An electron outside a charged metal sphere

The sphere has radius a = 60 and charge 2, and the electron has ℓ = 1. At height z, with the centrifugal term included, v = 0.25/z − 0.25/(z + 120) − 31/(z + 60)² + 2/(z + 60). In atomic units H = −½ d²/dz² + V on the continuum z > 0, with a hard wall at 0 and V = −v. Enclose E, the second level.

Bounds are rounded outwards (lower ones down, upper ones up). Gaps come from the printed numbers.

Near 0, v ≈ 0.25/z + 0.02264, and far out v ≈ 2/(z + 60) − 1/(z + 60)² + 108000/(z + 60)⁴.

Some values, each from the unrounded v:
z | z·v | V
0.6 | 0.263 | −0.439
2 | 0.294 | −0.147
5 | 0.357 | −0.0714
10 | 0.453 | −0.0453
20 | 0.617 | −0.0309
30 | 0.752 | −0.0251
50 | 0.957 | −0.0191
100 | 1.27 | −0.0127

Temple's E ≥ ⟨H⟩ − variance/(ρ − ⟨H⟩) needs a floor ρ under all but two levels. Counting nodes in a staircase below V gives ρ = −0.01878.

Lehmann's and Ritz's bounds from z (1 + (α − 0.25)z)exp(−αz), with a geometric sequence of α chosen afresh in each row. The moments (uncertified) are Ritz's, and the variance is that of the mixture with the highest Temple bound. Gaps are relative to the binding at the best upper bound.
functions | first α | ratio | ⟨z⟩ | ⟨v⟩ | variance | lower | upper | gap/binding | seconds, given the α
2 | 0.15 | 2 | 21.1 | 0.0365 | 1.0e-7 | −0.025941 | −0.025926 | 5.8e-4 | 0.01
3 | 0.17 | 1.2 | 20.6 | 0.0370 | 1.4e-8 | −0.0259397 | −0.0259380 | 6.6e-5 | 0.01
4 | 0.1 | 1.2 | 20.6 | 0.0370 | 6.7e-8 | −0.0259396 | −0.0259379 | 6.6e-5 | 0.02
6 | 0.09 | 1.2 | 20.6 | 0.0370 | 3.8e-10 | −0.025938392 | −0.025938358 | 1.3e-6 | 0.03
9 | 0.09 | 1.2 | 20.6 | 0.0370 | 1.7e-12 | −0.02593836284 | −0.02593836262 | 8.5e-9 | 0.03

So −0.02593836284 ≤ E ≤ −0.02593836262. Half of the variance comes from z < 38 with two functions, and from z < 67 with 9. The state is bound by about 706 meV, 1.1 nm above the wall on average.

Varying a:
a | lower | upper
21 | −0.047758 | −0.047757
42 | −0.031863 | −0.031862
60 | −0.025939 | −0.025938
84 | −0.021516 | −0.021515
168 | −0.015250 | −0.015249